Magnetization curves of an Ising model on the hcp lattice, with J₁, J₁′, J₂ and J₄′

The infinite hcp lattice consists of the integer points (x, y, z) with x − y ≡ 0 mod 3 for even z and x − y ≡ 1 mod 3 for odd z, with metric R² = x² + xy + y² + 2z². Each site has a spin σ = ±1, and H = Σ J σᵢσⱼ, counting each pair once, with couplings labelled by symmetry class.

class | R² | example | pairs per site
1 | 3 | (0,0,0) to (1,1,0), Δz = 0 | 3
1′ | 3 | (0,0,0) to (1,0,1), Δz = ±1 | 3
2 | 6 | (0,0,0) to (0,2,1) | 3
4′ | 9 | (0,0,0) to (3,0,0), Δz = 0 | 3

Bound the least energy per site E₀ at each magnetization M from 0 to 1, for (J₁, J₁′, J₂, J₄′) = (6, 4, −2, 1), (5, −2, 2, 2), (10, −4, −3, 11), (20, 12, 6, 9), (4, 1, 1, 1), (4, 2, 3, −3), (20, 19, −10, −12) and (12, −13, 10, −9).

With spatial averages M = ⟨σ⟩ and C = ⟨σᵢσⱼ⟩, the energy per site is E = 3J₁C₁ + 3J₁′C₁′ + 3J₂C₂ + 3J₄′C₄′. An inequality that holds in every state of a small cluster can be averaged over all the cluster's symmetry images. That makes it a linear constraint on these moments in any configuration, periodic or not. Below, a, b, c, … are the values on a cluster's sites, in order, and brackets give the classes of their pairs. Coexisting domains of two structures attain the chord between their points (M, E). Kanamori's method proves a chord to be E₀ by writing E minus the chord as a sum of nonnegative terms.

For (6, 4, −2, 1), E = 18C₁ + 12C₁′ − 6C₂ + 3C₄′. A search of periodic cells suggests these structures, with moments (M, C₁, C₁′, C₂, C₄′):
I: σ = −1 only where x + y ≡ 0 mod 2 (4-site cell, B19 order); (0, −1/3, −1/3, 1, −1/3); E = −17
II: σ = −1 only at (0,0,0), (0,2,1), with periods (0,0,2), (2,2,0), (−2,4,0) (8-site cell, D0₁₉ order); (1/2, 0, 0, 1, 0); E = −6
III: σ = +1 everywhere; (1, 1, 1, 1, 1); E = 27

On the right triangle a (0,0,0), b (3,0,0), c (1,0,1) [ac in class 1′; bc in 2; ab in 4′], ⟨(a+b−c)²⟩ = 3 − 2C₁′ − 2C₂ + 2C₄′ ≥ 1, as the sum is odd, so L₁ = 1 − C₁′ − C₂ + C₄′ ≥ 0.
On the right triangle a (0,0,0), b (1,1,0), c (0,2,1) [ab in 1; bc in 1′; ac in 2], (a+b−c)² ≥ 1 gives L₂ = 1 + C₁ − C₁′ − C₂ ≥ 0.
On the regular tetrahedron a (2,−1,0), b (0,0,0), c (1,1,0), d (1,0,1) [ab, ac, bc in 1; ad, bd, cd in 1′], ⟨(a+b+c+d−1)²⟩ = 5 − 8M + 6C₁ + 6C₁′ ≥ 1, so L₃ = 2 − 4M + 3C₁ + 3C₁′ ≥ 0.
Chord I–II is exact, as E − (22M − 17) = 3L₁ + (3/2)L₂ + (11/2)L₃ + (3/2)(1 − C₂) ≥ 0.
On (0,0,0), (1,0,1) [in class 1′], L₄ = ⟨(1−a)(1−b)⟩ = 1 − 2M + C₁′ ≥ 0.
On (0,0,0), (1,1,0) [in class 1], L₅ = ⟨(1−a)(1−b)⟩ = 1 − 2M + C₁ ≥ 0.
Chord II–III is exact, as E − (66M − 39) = 3L₁ + 3L₂ + 18L₄ + 15L₅ ≥ 0.

So in a field, with energy E − hM, M = 0 for 0 < h < 22, M = 1/2 for 22 < h < 66 and M = 1 for h > 66. A linear program at fixed M also bounds E₀, starting from the range that the one-site moment leaves each term alone (Fréchet's inequalities). The table gives its bound at the M of I and II as larger clusters are admitted, and the worst gap there, relative to the 17 by which I beats a random arrangement with the same M, which has E = 0.

M | 0 | 1/2 | gap
each term alone (Fréchet) | −39 | −6 | 129%
plus L on ≤ 3 sites | −39 | −6 | 129%
plus L on ≤ 4 sites | −17 | −6 | 0

For (5, −2, 2, 2), E = 15C₁ − 6C₁′ + 6C₂ + 6C₄′. The candidates are:
IV: σ = −1 only where x + y + z ≡ 0 mod 2 (4-site cell); (0, −1/3, 1/3, −1, −1/3); E = −15
V: σ = −1 only at (0,0,0), (1,0,1), with periods (0,0,2), (2,2,0), (−2,4,0) (8-site cell); (1/2, 0, 1/3, 0, 0); E = −2
III: M = 1, E = 21

On (0,0,0), (0,2,1) [in class 2], L₆ = ⟨(1−a)(1−b)⟩ = 1 − 2M + C₂ ≥ 0.
On the centred triangle a (0,0,0), b (3,0,0), c (1,1,0), d (0,3,0) [ac, bc, cd in 1; ab, ad, bd in 4′], ⟨(a+b+c+d−1)²⟩ = 5 − 8M + 6C₁ + 6C₄′ ≥ 1, so L₇ = 2 − 4M + 3C₁ + 3C₄′ ≥ 0.
On the rhombus a (2,−1,0), b (0,0,0), c (3,0,0), d (1,1,0) [ab, ac, ad, bd, cd in 1; bc in 4′], ⟨(a+b+c+d−1)²⟩ = 5 − 8M + 10C₁ + 2C₄′ ≥ 1, so L₈ = 2 − 4M + 5C₁ + C₄′ ≥ 0.
On the sites of L₃, ⟨(a+b+c−d−1)²⟩ = 5 − 4M + 6C₁ − 6C₁′ ≥ 1, so L₉ = 2 − 2M + 3C₁ − 3C₁′ ≥ 0.
Chord IV–V is exact, as E − (26M − 15) = 6L₆ + (7/4)L₇ + (3/4)L₈ + 2L₉ ≥ 0.
On (0,0,0), (3,0,0) [in class 4′], L₁₀ = ⟨(1−a)(1−b)⟩ = 1 − 2M + C₄′ ≥ 0.
Chord V–III is exact, as E − (46M − 25) = 9L₅ + 6L₆ + 2L₉ + 6L₁₀ ≥ 0.
So M = 0 for 0 < h < 26, M = 1/2 for 26 < h < 46 and M = 1 for h > 46. At M = 0 the linear program's bound, with Fréchet's inequalities always kept, drops from −15 to −89/5 without L₇, −16 without L₈ and −19 without L₉. No other single L matters there.

For (10, −4, −3, 11), E = 30C₁ − 12C₁′ − 9C₂ + 33C₄′. The candidates are:
I: M = 0, E = −26
VI: σ = −1 only at (2,−1,0), (0,0,0), (4,1,0), (0,−1,1), (1,0,1), (5,1,1), with periods (0,0,2), (3,3,0), (−3,6,0) (18-site cell); (1/3, 1/9, 5/9, 1/9, −1/3); E = −46/3
II: M = 1/2, E = −9
III: M = 1, E = 42

On (0,0,0), (3,0,0), (0,3,0) [all pairs in class 4′], (a+b+c)² ≥ 1 gives L₁₁ = 1 + 3C₄′ ≥ 0.
On a (0,0,0), b (1,1,0), c (−1,2,0), d (1,0,1), e (0,2,1) [ab, ac, bc, de in 1; ad, bd, be, ce in 1′; ae, cd in 2], ⟨(a+b+c−d−e)²⟩ = 5 + 8C₁ − 8C₁′ − 4C₂ ≥ 1, so L₁₂ = 1 + 2C₁ − 2C₁′ − C₂ ≥ 0.
Chord I–VI is exact, as E − (32M − 26) = 6L₁ + 8L₇ + L₁₁ + 3L₁₂ ≥ 0.
Chord VI–II is exact, as E − (38M − 28) = 6L₁ + 8L₇ + 3L₁₀ + 3L₁₂ ≥ 0.
Chord II–III is exact, as E − (102M − 60) = 6L₄ + 12L₅ + 33L₁₀ + 9L₁₂ ≥ 0.
So M = 0 for 0 < h < 32, M = 1/3 for 32 < h < 38, M = 1/2 for 38 < h < 102 and M = 1 for h > 102. At M = 0 the linear program's bound drops from −26 to −27 without L₁₁ and −28 without L₁₂. No other single L matters there.

For (20, 12, 6, 9), E = 60C₁ + 36C₁′ + 18C₂ + 27C₄′. The candidates are:
IV: M = 0, E = −35
VII: σ = −1 only where x − y ≡ 0, 4 mod 9 (6-site cell); (1/3, 1/9, −1/3, 1/9, −1/3); E = −37/3
V: M = 1/2, E = 12
VIII: σ = −1 only where 4x − y ≡ 0, 7 mod 18 (12-site cell); (2/3, 1/3, 1/3, 1/3, 1/3); E = 47
III: M = 1, E = 141

On the regular octahedron a (0,0,0), b (1,1,0), c (−1,2,0), d (1,0,1), e (−1,1,1), f (0,2,1) [ab, ac, bc, de, df, ef in 1; ad, ae, bd, bf, ce, cf in 1′; af, be, cd in 2], ⟨(a+b+c+d+e+f−1)²⟩ = 7 − 12M + 12C₁ + 12C₁′ + 6C₂ ≥ 1, so L₁₃ = 1 − 2M + 2C₁ + 2C₁′ + C₂ ≥ 0.
Chord IV–VII is exact, as E − (68M − 35) = 8L₇ + L₁₁ + 18L₁₃ ≥ 0.
On the sites of L₁₃, ⟨(a+b+c+d+e+f−3)²⟩ = 15 − 36M + 12C₁ + 12C₁′ + 6C₂ ≥ 1, so L₁₄ = 7 − 18M + 6C₁ + 6C₁′ + 3C₂ ≥ 0.
Chord VII–V is exact, as E − (146M − 61) = 8L₇ + 3L₁₀ + 6L₁₄ ≥ 0.
Chord V–VIII is exact, as E − (210M − 93) = 24L₅ + 27L₁₀ + 6L₁₄ ≥ 0.
Chord VIII–III is exact, as E − (282M − 141) = 36L₄ + 60L₅ + 18L₆ + 27L₁₀ ≥ 0.
So M = 0 for 0 < h < 68, M = 1/3 for 68 < h < 146, M = 1/2 for 146 < h < 210, M = 2/3 for 210 < h < 282 and M = 1 for h > 282. At M = 0 the linear program's bound drops from −35 to −37 without L₁₁ and −59 without L₁₃. No other single L matters there.

For (4, 1, 1, 1), E = 12C₁ + 3C₁′ + 3C₂ + 3C₄′. The candidates are:
IV: M = 0, E = −7
IX: σ = −1 only where 4x − y ≡ 0, 1, 7, 12 mod 18 (12-site cell); (1/3, −1/9, 1/9, −1/3, −1/9); E = −7/3
V: M = 1/2, E = 1
VIII: M = 2/3, E = 7
III: M = 1, E = 21

Chord IV–IX is exact, as E − (14M − 7) = (3/2)L₆ + (1/2)L₇ + (3/2)L₈ + (3/2)L₁₃ ≥ 0.
Chord IX–V is exact, as E − (20M − 9) = (3/2)L₆ + (1/2)L₇ + (3/2)L₈ + (1/2)L₁₄ ≥ 0.
Chord V–VIII is exact, as E − (36M − 17) = 9L₅ + (3/2)L₆ + 3L₁₀ + (1/2)L₁₄ ≥ 0.
Chord VIII–III is exact, as E − (42M − 21) = 3L₄ + 12L₅ + 3L₆ + 3L₁₀ ≥ 0.
So M = 0 for 0 < h < 14, M = 1/3 for 14 < h < 20, M = 1/2 for 20 < h < 36, M = 2/3 for 36 < h < 42 and M = 1 for h > 42. At M = 0 the linear program's bound drops from −7 to −9 without L₁₃. No other single L matters there.

For (4, 2, 3, −3), E = 12C₁ + 6C₁′ + 9C₂ − 9C₄′. The candidates are:
X: σ = −1 only where 2x + 3z ≡ 0, 3, 5 mod 6 (6-site cell); (0, −1/3, −1/9, −1/9, 1); E = −44/3
XI: σ = −1 only where x ≡ 0 mod 3 (6-site cell); (1/3, −1/3, 1/9, 1/9, 1); E = −34/3
XII: σ = −1 only where 2x + 3z ≡ 0 mod 6 (6-site cell); (2/3, 1/3, 1/3, 1/3, 1); E = 0
III: M = 1, E = 18

On the sites of L₁, (b+c−a)² ≥ 1 gives L₁₅ = 1 − C₁′ + C₂ − C₄′ ≥ 0.
On (0,0,0), (1,1,0), (−1,2,0) [all pairs in class 1], (a+b+c)² ≥ 1 gives L₁₆ = 1 + 3C₁ ≥ 0.
Chord X–XI is exact, as E − (10M − 44/3) = 5L₁₃ + 4L₁₅ + (2/3)L₁₆ + 5(1 − C₄′) ≥ 0.
Chord XI–XII is exact, as E − (34M − 68/3) = 2L₅ + (5/3)L₁₄ + 4L₁₅ + 5(1 − C₄′) ≥ 0.
Chord XII–III is exact, as E − (54M − 36) = 6L₄ + 12L₅ + 9L₆ + 9(1 − C₄′) ≥ 0.
So M = 0 for 0 < h < 10, M = 1/3 for 10 < h < 34, M = 2/3 for 34 < h < 54 and M = 1 for h > 54. At M = 0 the linear program's bound drops from −44/3 to −20 without L₁₃, −20 without L₁₅ and −15 without L₁₆. No other single L matters there.

For (20, 19, −10, −12), E = 60C₁ + 57C₁′ − 30C₂ − 36C₄′. The candidates are:
XIII: σ = −1 only where y + 2z ≡ 0, 1 mod 4 (8-site cell); (0, −1/3, −1/3, 1/3, 1/3); E = −61
XI: M = 1/3, E = −53
XIV: σ = −1 only where y + 2z ≡ 0 mod 4 (8-site cell); (1/2, 0, 0, 2/3, 1/3); E = −32
XII: M = 2/3, E = −7
III: M = 1, E = 51

On the sites of L₁, (a−b+c)² ≥ 1 gives L₁₇ = 1 + C₁′ − C₂ − C₄′ ≥ 0.
Chord XIII–XI is exact, as E − (24M − 61) = 3L₃ + 6L₁₃ + 13L₁₆ + 36L₁₇ ≥ 0.
Chord XI–XIV is exact, as E − (126M − 95) = 3L₃ + 39L₅ + 2L₁₄ + 36L₁₇ ≥ 0.
Chord XIV–XII is exact, as E − (150M − 107) = 9L₄ + 48L₅ + 2L₁₄ + 36L₁₇ ≥ 0.
Chord XII–III is exact, as E − (174M − 123) = 27L₄ + 60L₅ + 30L₁₇ + 6(1 − C₄′) ≥ 0.
So M = 0 for 0 < h < 24, M = 1/3 for 24 < h < 126, M = 1/2 for 126 < h < 150, M = 2/3 for 150 < h < 174 and M = 1 for h > 174. At M = 0 the linear program's bound drops from −61 to −63 without L₃, −65 without L₁₃, −135/2 without L₁₆ and −105 without L₁₇. No other single L matters there.

For (12, −13, 10, −9), E = 36C₁ − 39C₁′ + 30C₂ − 27C₄′. The candidates are:
IV: M = 0, E = −46
XI: M = 1/3, E = −40
XV: σ = −1 only where x + y + 4z ≡ 0, 3 mod 8 (16-site cell); (1/2, 0, 1/3, 0, 2/3); E = −31
III: M = 1, E = 0

Chord IV–XI is exact, as E − (18M − 46) = 6L₉ + 3L₁₃ + 27L₁₅ + 4L₁₆ ≥ 0.
Chord XI–XV is exact, as E − (54M − 58) = 12L₅ + 6L₉ + L₁₄ + 27L₁₅ ≥ 0.
Chord XV–III is exact, as E − (62M − 62) = 24L₅ + 3L₆ + 4L₉ + 27L₁₅ ≥ 0.
So M = 0 for 0 < h < 18, M = 1/3 for 18 < h < 54, M = 1/2 for 54 < h < 62 and M = 1 for h > 62. At M = 0 the linear program's bound drops from −46 to −48 without L₉, −84 without L₁₅ and −48 without L₁₆. No other single L matters there.

The searches whose results were kept took 0.07 s, with candidate clusters and inequalities already listed.